N-representability conditions along a potential curve: starting from 4 electrons in 5 orbitals of the singlet N#C[C]C#N with its C3–C4 bond stretched to 1.50 Å

We compare three geometries.
A. The singlet C₃N₂ (SMILES N#C[C]C#N, with its heavy atoms numbered from the left), with its C3–C4 bond stretched from 1.31 to 1.50 Å. Bond lengths in Å: C4–N5 1.18.
B. The singlet C₃N₂, with its C3–C4 bond stretched from 1.31 to 2.00 Å. Bond lengths in Å: C4–N5 1.17.
C. The singlet C₃N₂, with its C3–C4 bond stretched from 1.31 to 2.85 Å. Bond lengths in Å: C4–N5 1.17.

We keep 4 electrons in 5 localized RHF/6-31G orbitals, and freeze the other 28. Filled in the mean field: 1 = σ(C3–C4), 2 = π(C4–N5). Empty: 3 = p(C3), 4 = π*(C4–N5), 5 = σ*(C3–C4).

H = Σ h_pq E_pq + ½ Σ (pq|rs)(E_pq E_rs − δ_qr E_ps), where E_pq = a_p†a_q + b_p†b_q, and a and b annihilate up and down electrons. Our bounds are for this finite model, defined by these rounded integrals, with h_pq = h_qp, (pq|rs) = (qp|rs) = (rs|pq) and all others zero. Repulsion integrals under 10 were replaced by their mean field. All energies are in millihartree. H leaves out the nuclear repulsion and the frozen electrons' energy, which change with the geometry, so only the gaps can be compared between geometries. Each integral is given at A/B/C.
h11 = −2378/−1925/−1569, h22 = −1776/−1690/−1629, h33 = −1295/−1078/−857, h44 = −1381/−1357/−1299, h55 = −1421/−1529/−1454, h15 = 142/176/226, h23 = 28/25/0, h24 = −210/−145/−104, h34 = −48/−55/−15
(11|11) = 685/555/446, (11|22) = 391/330/291, (11|33) = 477/413/350, (11|44) = 381/354/320, (11|55) = 671/564/456, (22|22) = 488/513/522, (22|33) = 270/197/147, (22|44) = 512/525/526, (22|55) = 407/349/307, (33|33) = 567/572/571, (33|44) = 253/205/154, (33|55) = 499/442/382, (44|44) = 574/557/552, (44|55) = 399/377/337, (55|55) = 703/605/486
(12|12) = 29/18/15, (13|13) = 39/36/30, (14|14) = 27/26/26, (15|15) = 160/170/188, (23|23) = 26/0/0, (24|24) = 155/164/164, (25|25) = 19/15/13, (35|35) = 41/36/30, (45|45) = 23/24/22
(11|15) = 0/0/−12, (11|23) = 19/0/0, (11|24) = 118/98/81, (11|34) = −24/0/0, (22|15) = −79/−95/−113, (22|23) = −52/−25/0, (22|24) = 0/−29/−39, (22|34) = −13/0/0, (33|15) = 109/132/155, (33|23) = 59/24/0, (33|24) = 57/41/25, (33|34) = −13/0/0, (44|15) = −88/−108/−131, (44|23) = −58/−25/0, (44|24) = −53/−31/−22, (55|23) = 15/0/0, (55|24) = 121/102/73, (55|34) = −31/−11/0
(12|13) = 15/0/0, (12|14) = 26/20/19, (12|25) = −17/−15/−13, (12|35) = 20/0/0, (12|45) = −22/−19/−17, (13|35) = 37/35/30, (14|25) = −19/−18/−16, (14|35) = 13/0/0, (14|45) = −23/−24/−23, (15|23) = 44/17/0, (15|24) = −37/−41/−46, (15|34) = 12/0/0, (24|34) = −28/−11/0, (25|45) = 19/18/14

We want one set of conditions that bounds the energy E of the lowest singlet well at all three geometries. Which are needed where? The variational 2-RDM (two-electron reduced density matrix) lower bound, or bootstrap, is a semidefinite program. Its unknowns are the one- and two-body moments (expectation values), and it minimizes ⟨H⟩ under conditions that the true state meets. The moments that it finds, the minimizer, need not be those of any state. They can be taken real, and averaged over spin rotations and the changes of orbitals' signs that leave H unchanged. We start with the sum rules ⟨N⟩ = 4, ⟨E_pq N⟩ = 4⟨E_pq⟩ and ⟨S²⟩ = 0, and with ⟨O†O⟩ ≥ 0 for every O that removes two electrons (the P condition), adds two (Q) or moves one (G). At each step we try further conditions, going on to larger ones, up to a limit, if none gains much. We shortlist them by their results, and from that list keep the cheapest that lowers the largest gap at least two thirds as much as the best.

For orbital 1, say, α1 = a1†a1, β1 = b1†b1, α1′ = 1 − α1, n1 = E11, m1 = 2 − n1, S1 is its spin, and z1, s1 and d1 project on zero, single and double occupation. Numbers are computed in floating point unless they are called proved. Proved bounds are rounded outwards. Unproved energies and gains can be off by 1 in their last digit, as we round them so that they add up. Working uses the printed numbers, an expectation value given without working uses the unrounded moments, and a 0 may be a small number rounded.

The upper bounds come from trial states. Their main configurations are given as the number of electrons in each orbital, with their weights rounded down.
At A, the lowest singlet eigenvector is at −5678.801, with 22000 95.3%, 20020 3.2%, 02002 0.55%, 11101 0.26%, 20110 0.17%, 11011 0.15%.
At B, the lowest singlet eigenvector is at −4947.213, with 22000 92.5%, 20020 3.7%, 02002 2.8%, 11011 0.54%, 00022 0.13%, 11101 0.07%.
At C, the lowest singlet eigenvector is at −4417.380, with 22000 79.1%, 02002 15.4%, 20020 3.2%, 11011 1.3%, 00022 0.68%, 12001 0.03%.

Step 1. P, Q and G leave gaps of 2.196, 3.250 and 4.453.

We look at A. We show a few of the moments, rounded, in units of 10⁻⁴. We mostly pick ones that differ a lot from the trial state's, or that a test below depends on.
moment | meaning | trial state | minimizer
m1m2 | holes in σ(C3–C4) times holes in π(C4–N5) | 56 | 133
m1n4 | holes in σ(C3–C4) times electrons in π*(C4–N5) | 31 | 92
m1n5 | holes in σ(C3–C4) times electrons in σ*(C3–C4) | 277 | 322
n4n5 | electrons in π*(C4–N5) times electrons in σ*(C3–C4) | 26 | 73
E31² | a pair from σ(C3–C4) to p(C3) | −445 | −677
E51² | a pair from σ(C3–C4) to σ*(C3–C4) | −1512 | −1618
E53² | a pair from p(C3) to σ*(C3–C4) | 37 | 59
Against the trial state, the minimizer changes the terms of H that move no electrons by +3.13. Among the others, it saves most on moving a pair from σ(C3–C4) to σ*(C3–C4) (−1.71), then a pair from σ(C3–C4) to p(C3) (−0.91), then two electrons from σ(C3–C4) and π(C4–N5) to π*(C4–N5) and σ*(C3–C4) (−0.88).
With K = n3 + n4 + n5 electrons excited, ⟨K(K − 1)⟩/⟨K⟩ would be 1 for double excitations alone. It is 1.02 in the trial state and 1.18 in the minimizer, whose excitations come in larger bunches.

To find the numbered tests, we scan thousands of simple inequalities at the minimizer, and pick a few that it breaks, favouring short ones with a large estimated gain.

Erdahl's T1 condition is ⟨O†O + OO†⟩ ≥ 0 for any sum O of products of three annihilators. The three-body terms cancel.
(1) This tests the amplitude for moving a pair from p(C3) to σ*(C3–C4) with the T1 operators u = a1a5b5 and v = a1a3b3, writing (u,v) for ⟨u†v + vu†⟩.
(u,u) = ⟨α1α5β5 + α1′α5′β5′⟩ = ⟨α1′ − α1′α5 − α1′β5 + α5β5⟩ = 98 − 87 − 74 + 67 = 4
(v,v) = ⟨α1α3β3 + α1′α3′β3′⟩ = ⟨α1′ − α1′α3 − α1′β3 + α3β3⟩ = 98 − 20 − 21 + 19 = 76
(u,v) = ⟨a5†b5†b3a3⟩ = 29
For O = 3u − v, (O,O) = 9(4) + 76 − 6(29) = −62, which is impossible. The trial state gives 19.5. Mixing in 62/81.5 ≈ 76% of the trial state would repair it, so alone it can close at most that much of the gap.

We look at B.
moment | meaning | trial state | minimizer
m1m2 | holes in σ(C3–C4) times holes in π(C4–N5) | 117 | 289
m1n4 | holes in σ(C3–C4) times electrons in π*(C4–N5) | 114 | 267
m2n4 | holes in π(C4–N5) times electrons in π*(C4–N5) | 1602 | 1715
S1·S2 | spin correlation of σ(C3–C4) and π(C4–N5) | −40 | −4
E51² | a pair from σ(C3–C4) to σ*(C3–C4) | −3383 | −3528
Against the trial state, the minimizer changes the terms of H that move no electrons by +4.20. Among the others, it saves most on moving a pair from σ(C3–C4) to σ*(C3–C4) (−2.46), then a pair from π(C4–N5) to π*(C4–N5) (−2.06), then a pair from σ(C3–C4) to π*(C4–N5) (−1.22).
⟨K(K − 1)⟩/⟨K⟩ is 1.33, against 1.07 in the trial state.

(2) This tests the amplitude for moving two electrons from σ(C3–C4) and π*(C4–N5) to π(C4–N5) and σ*(C3–C4) with the T1 operators u = b1a2a4, v = a1b1a5 and w = a2b2a5.
(u,u) = ⟨β1α2α4 + β1′α2′α4′⟩ = ⟨α4 + β1′α2′ − β1′α4 − α2′α4⟩ = 430 + 74 − 69 − 429 = 6
(v,v) = ⟨α1β1α5 + α1′β1′α5′⟩ = ⟨α5 + α1′β1′ − α1′α5 − β1′α5⟩ = 345 + 348 − 344 − 339 = 10
(w,w) = ⟨α2β2α5 + α2′β2′α5′⟩ = ⟨α5 + α2′β2′ − α2′α5 − β2′α5⟩ = 345 + 427 − 66 − 63 = 643
(u,v) = ⟨−a1†a5†a4a2⟩ = −1
(u,w) = ⟨−a5†b2†b1a4⟩ = −155
(v,w) = ⟨a2†b2†b1a1⟩ = 38
For O = 4u − v + w, (O,O) = 16(6) + 10 + 643 − 8(−1) + 8(−155) − 2(38) = −559, which is impossible. The trial state gives 43.

We look at C.
moment | meaning | trial state | minimizer
d4 | π*(C4–N5) doubly occupied | 393 | 471
m2 | holes in π(C4–N5) | 928 | 1108
z1 | σ(C3–C4) empty | 1621 | 1660
S1·S4 | spin correlation of σ(C3–C4) and π*(C4–N5) | −34 | 18
E42² | a pair from π(C4–N5) to π*(C4–N5) | −3850 | −4077
Against the trial state, the minimizer changes the terms of H that move no electrons by +5.49. Among the others, it saves most on moving a pair from π(C4–N5) to π*(C4–N5) (−3.72), then two electrons from σ(C3–C4) and π(C4–N5) to π*(C4–N5) and σ*(C3–C4) (−2.82), then a pair from σ(C3–C4) to π*(C4–N5) (−1.49).

(3) W = S1·S2 − S1·S4 vanishes unless σ(C3–C4) has an unpaired electron. If only orbital 2 has one too, W ≥ −¾, and if only 4 has, W ≥ −¼. If both have, W is 0 in the quartet and ±½√3 in the doublets. So, rounding down, W ≥ −⅞ s1.
⟨⅞ s1 + S1·S2 − S1·S4⟩ = ⅞(47) + (−58) − 18 ≈ −35, which is impossible. The trial state gives 63.

(4) X = α4 + α5 − β4 takes integer values, so X(X − 1) ≥ 0.
⟨½X(X − 1)⟩ = ⟨β4 − α4β4 + α4α5 − β4α5⟩ = 501 − 471 + 143 − 189 = −16, which is impossible. The trial state gives 7.3. So alone it can close at most 16/23.3 ≈ 69% of the gap.

T2 is like T1, but for products of a creator followed by two annihilators. T2′ extends T2 by letting each of its two squares add its own single annihilators, on any of the same orbitals, to O. Braces limit O to some orbitals. Three sets in braces give the orbitals for each of O's three factors. Doublet or quartet limits O to that spin. We can ask that a few orbitals have a positive reduced density matrix, with only the electron numbers and spins that the other orbitals can complete. Its higher moments are new unknowns, shared with any other condition on those orbitals.
A condition's cost is its number of Lagrange multipliers: one for an equation or inequality, and r(r + 1)/2 for each spin block with r rows, which makes 1000 for P, Q and G. Its gain is the rise in the bound when we add it and solve again.
To search for good orbitals for a type of condition, we estimate the gains of many choices at one geometry, solve with up to three of the most promising, and list the best at that geometry. Other candidates may just take the orbitals of a numbered test. In all we solve with 20 conditions, and list 13.
condition | cost | gain at A | gain at B | gain at C | largest gap
(1) alone | 1 | 0.113 | 0.000 | 0.000 | 4.453
(4) alone | 1 | 0.000 | 0.000 | 0.235 | 4.218
(1) with any coefficients | 3 | 0.113 | 0.048 | 0.143 | 4.310
(2) with any coefficients | 6 | 0.099 | 1.402 | 1.337 | 3.116
(4) for every choice of orbitals | 20 | 0.000 | 0.000 | 0.256 | 4.197
T1 on {2,3,4} | 37 | 0.233 | 0.101 | 0.299 | 4.154
T1 on {1,2,4} | 37 | 0.000 | 0.176 | 0.630 | 3.823
T1 on {1,2}{1,2}{4,5} | 39 | 0.257 | 1.689 | 1.687 | 2.766
T2 on {4,5} | 39 | 0.000 | 0.000 | 0.235 | 4.218
quartet T2 on {1,2,5} | 45 | 0.031 | 0.103 | 0.517 | 3.936
quartet T1 | 55 | 0.000 | 0.000 | 0.000 | 4.453
T2′ on {4}†{4}{1,5} | 58 | 0.000 | 0.004 | 0.430 | 4.023
density matrix of {1,2,4} | 91 | 0.181 | 0.776 | 1.119 | 3.334
We keep (2) with any coefficients, and the gaps become 2.097, 1.848 and 3.116.

Step 2. The largest gap is at C.
moment | meaning | trial state | minimizer
m1m2 | holes in σ(C3–C4) times holes in π(C4–N5) | 419 | 802
m1n4 | holes in σ(C3–C4) times electrons in π*(C4–N5) | 423 | 674
m2n4 | holes in π(C4–N5) times electrons in π*(C4–N5) | 1710 | 1814
m2n5 | holes in π(C4–N5) times electrons in σ*(C3–C4) | 421 | 872
E51E42 | electrons from σ(C3–C4) to σ*(C3–C4) and from π(C4–N5) to π*(C4–N5) | 611 | 962

(5) X = α2′ + β2′ − α4 takes integer values, so X(X − 1) ≥ 0.
⟨½X(X − 1)⟩ = ⟨α4 + α2′β2′ − α2′α4 − β2′α4⟩ = 463 + 421 − 452 − 454 = −22, which is impossible. The trial state gives 1.5.

(6) This tests the amplitude for moving two electrons from σ(C3–C4) and π*(C4–N5) to π(C4–N5) and σ*(C3–C4) with the T1 operators u = a1b4a5, v = a1a4b5 and w = a2a5b5.
(u,u) = ⟨α1β4α5 + α1′β4′α5′⟩ = ⟨α1′ − α1′β4 − α1′α5 + β4α5⟩ = 1702 − 170 − 1687 + 179 = 24
(v,v) = ⟨α1α4β5 + α1′α4′β5′⟩ = ⟨α1′ − α1′α4 − α1′β5 + α4β5⟩ = 1702 − 166 − 1691 + 179 = 24
(w,w) = ⟨α2α5β5 + α2′α5′β5′⟩ = ⟨α2′ − α2′α5 − α2′β5 + α5β5⟩ = 531 − 230 − 206 + 1718 = 1813
(u,v) = ⟨−a4†b5†b4a5⟩ = −28
(u,w) = ⟨−a2†b5†b4a1⟩ = −385
(v,w) = ⟨a2†a5†a4a1⟩ = 322
For O = 3u − 2v + w, (O,O) = 9(24) + 4(24) + 1813 − 12(−28) + 6(−385) − 4(322) = −1137, which is impossible. The trial state gives 274.

We solve with 16 conditions, and list 8.
condition | cost | gain at A | gain at B | gain at C | largest gap
(5) alone | 1 | 0.000 | 0.025 | 0.190 | 2.926
T1 on {5}{1,2}{4,5} | 24 | 0.042 | 0.238 | 0.835 | 2.281
T2 on {1,5}†{2}{2,4} | 24 | 0.019 | 0.247 | 0.488 | 2.628
T1 on {1,2,4} | 37 | 0.000 | 0.071 | 0.552 | 2.564
T2 on {1,2} | 39 | 0.000 | 0.000 | 0.078 | 3.038
quartet T2 on {1,2,5} | 45 | 0.036 | 0.135 | 0.393 | 2.723
quartet T1 | 55 | 0.000 | 0.000 | 0.000 | 3.116
T2′ on {4}†{4}{1,5} | 58 | 0.000 | 0.000 | 0.103 | 3.013
We keep T1 on {5}{1,2}{4,5}, and the gaps become 2.055, 1.610 and 2.281.

Step 3. The largest gap is at C.
moment | meaning | trial state | minimizer
m2 | holes in π(C4–N5) | 928 | 1006
m2n4 | holes in π(C4–N5) times electrons in π*(C4–N5) | 1710 | 1757
m2n5 | holes in π(C4–N5) times electrons in σ*(C3–C4) | 421 | 606
E21E54 | electrons from σ(C3–C4) to π(C4–N5) and from π*(C4–N5) to σ*(C3–C4) | 1310 | 1498
E51E42 | electrons from σ(C3–C4) to σ*(C3–C4) and from π(C4–N5) to π*(C4–N5) | 611 | 997

(7) This tests the amplitude for moving two electrons from σ(C3–C4) and π*(C4–N5) to π(C4–N5) and σ*(C3–C4) with the T1 operators u = b1a2a4, v = a2b2a5 and w = a4b4a5.
(u,u) = ⟨β1α2α4 + β1′α2′α4′⟩ = ⟨α4 + β1′α2′ − β1′α4 − α2′α4⟩ = 466 + 170 − 113 − 434 = 89
(v,v) = ⟨α2β2α5 + α2′β2′α5′⟩ = ⟨α5 + α2′β2′ − α2′α5 − β2′α5⟩ = 1733 + 417 − 161 − 142 = 1847
(w,w) = ⟨α4β4α5 + α4′β4′α5′⟩ = ⟨1 − α4 − β4 − α5 + α4β4 + α4α5 + β4α5⟩ = 10000 − 466 − 466 − 1733 + 393 + 92 + 165 = 7985
(u,v) = ⟨−a5†b2†b1a4⟩ = −405
(u,w) = ⟨a5†b4†b1a2⟩ = 719
(v,w) = ⟨a4†b4†b2a2⟩ = −1904
For O = 20u + 3v − w, (O,O) = 400(89) + 9(1847) + 7985 + 120(−405) − 40(719) − 6(−1904) = −5728, which is impossible. The trial state gives 201.

(8) X = m2 − n4, or 2 less the electrons in π(C4–N5) and π*(C4–N5), takes integer values, so X² ≥ X.
⟨X⟩ = ⟨m2 − n4⟩ = 1006 − 932 = 74
⟨X²⟩ = ⟨m2 + n4 + 2 z2 + 2 d4 − 2 m2n4⟩ = 1006 + 932 + 2(417) + 2(393) − 2(1757) = 44
⟨½X(X − 1)⟩ = ½(44) − ½(74) = −15, which is impossible. The trial state gives 3.2. So alone it can close at most 15/18.2 ≈ 82% of the gap.

We solve with 23 conditions, and list 12.
condition | cost | gain at A | gain at B | gain at C | largest gap
(8) alone | 1 | 0.002 | 0.029 | 0.054 | 2.227
(8) for every choice of orbitals | 10 | 0.002 | 0.033 | 0.054 | 2.227
T2′ on {1}†{1}{2} | 22 | 0.000 | 0.000 | 0.016 | 2.265
T1 on {1,2,4} | 37 | 0.000 | 0.078 | 0.421 | 2.055
T2 on {1,2} | 39 | 0.000 | 0.000 | 0.016 | 2.265
quartet T1 | 55 | 0.000 | 0.000 | 0.000 | 2.281
T2 on {1,5}†{2}{2,3,4} | 65 | 0.259 | 0.151 | 0.051 | 2.230
T2′ on {1,2} | 81 | 0.000 | 0.000 | 0.016 | 2.265
T2 on {1,2,5}†{1}{4,5} | 99 | 0.437 | 0.174 | 0.052 | 2.229
(7) for every choice of orbitals | 120 | 0.000 | 0.000 | 0.263 | 2.055
T1 on {1,2,4,5} | 220 | 0.442 | 0.429 | 1.762 | 1.613
quartet T2 on {1,2,4,5} | 300 | 1.117 | 0.787 | 1.755 | 0.938
We keep quartet T2 on {1,2,4,5}, and the gaps become 0.938, 0.823 and 0.526.

Step 4. The largest gap is at A. The unit is now 10⁻⁵.
moment | meaning | trial state | minimizer
m1m2 | holes in σ(C3–C4) times holes in π(C4–N5) | 562 | 869
m1n4 | holes in σ(C3–C4) times electrons in π*(C4–N5) | 309 | 526
m1n5 | holes in σ(C3–C4) times electrons in σ*(C3–C4) | 2765 | 2952
E53² | a pair from p(C3) to σ*(C3–C4) | 373 | 452
E41E52 | electrons from σ(C3–C4) to π*(C4–N5) and from π(C4–N5) to σ*(C3–C4) | 3609 | 4682

(9) This tests the amplitude for moving a pair from p(C3) to σ*(C3–C4) with the T1 operators u = a1a5b5, v = a1a3b3 and w = a1b2a3.
(u,u) = ⟨α1α5β5 + α1′α5′β5′⟩ = ⟨α1′ − α1′α5 − α1′β5 + α5β5⟩ = 939 − 804 − 672 + 597 = 60
(v,v) = ⟨α1α3β3 + α1′α3′β3′⟩ = ⟨α1′ − α1′α3 − α1′β3 + α3β3⟩ = 939 − 173 − 164 + 169 = 771
(w,w) = ⟨α1β2α3 + α1′β2′α3′⟩ = ⟨α3 + α1′β2′ − α1′α3 − β2′α3⟩ = 408 + 262 − 173 − 215 = 282
(u,v) = ⟨a5†b5†b3a3⟩ = 226
(u,w) = ⟨−a5†b5†b2a3⟩ = −14
(v,w) = ⟨b3†b2α1′ − b3†b2α3⟩ = −10 − (−65) = 55
For O = 10u − 3v + w, (O,O) = 100(60) + 9(771) + 282 − 60(226) + 20(−14) − 6(55) = −949, which is impossible. The trial state gives 2023.

We solve with 19 conditions, and list 9.
condition | cost | gain at A | gain at B | gain at C | largest gap
(9) with any coefficients | 6 | 0.008 | 0.000 | 0.000 | 0.930
T2 on {1,2} | 39 | 0.000 | 0.000 | 0.000 | 0.938
T1 on {1}{3,5}{2,3,5} | 42 | 0.009 | 0.000 | 0.000 | 0.929
quartet T2 on {2,3,4} | 45 | 0.022 | 0.011 | 0.007 | 0.916
quartet T1 | 55 | 0.000 | 0.000 | 0.000 | 0.938
T1 on {1,2,3,4} | 220 | 0.179 | 0.125 | 0.064 | 0.759
T1 on {1,3,4,5} | 220 | 0.126 | 0.080 | 0.094 | 0.812
T2 on {1,5}†{1,4}{2,3,5} | 378 | 0.129 | 0.118 | 0.000 | 0.809
density matrix of {1,2,3,4} | 475 | 0.543 | 0.403 | 0.270 | 0.420
We keep the density matrix of {1,2,3,4}, and the gaps become 0.395, 0.420 and 0.256.

The non-parallelity error, the largest gap less the smallest, has gone from 2.257 to 0.164. For comparison, P, Q and G would leave 0.279, 0.354 and 0.414 with all of T1 at a cost of 875, or 0.014, 0.028 and 0.042 with all of T2′ at a cost of 10455.

For the conditions that we kept, the Lagrange multipliers write H as a constant plus terms with nonnegative expectation values (a sum-of-squares certificate, too long to print). Rounding them and the trial states, checking in exact arithmetic and rounding the result outwards proves −5679.197 ≤ E(A) ≤ −5678.800, −4947.634 ≤ E(B) ≤ −4947.213 and −4417.637 ≤ E(C) ≤ −4417.379.
Evaluating the certificate in the trial state shows where the remaining gap at B is, rounded so as to add up: 0.043 in P, 0.009 in Q, 0.272 in G, 0.063 in quartet T2 on {1,2,4,5} and 0.033 in the density matrix of {1,2,3,4}. The other conditions have under 0.001 each.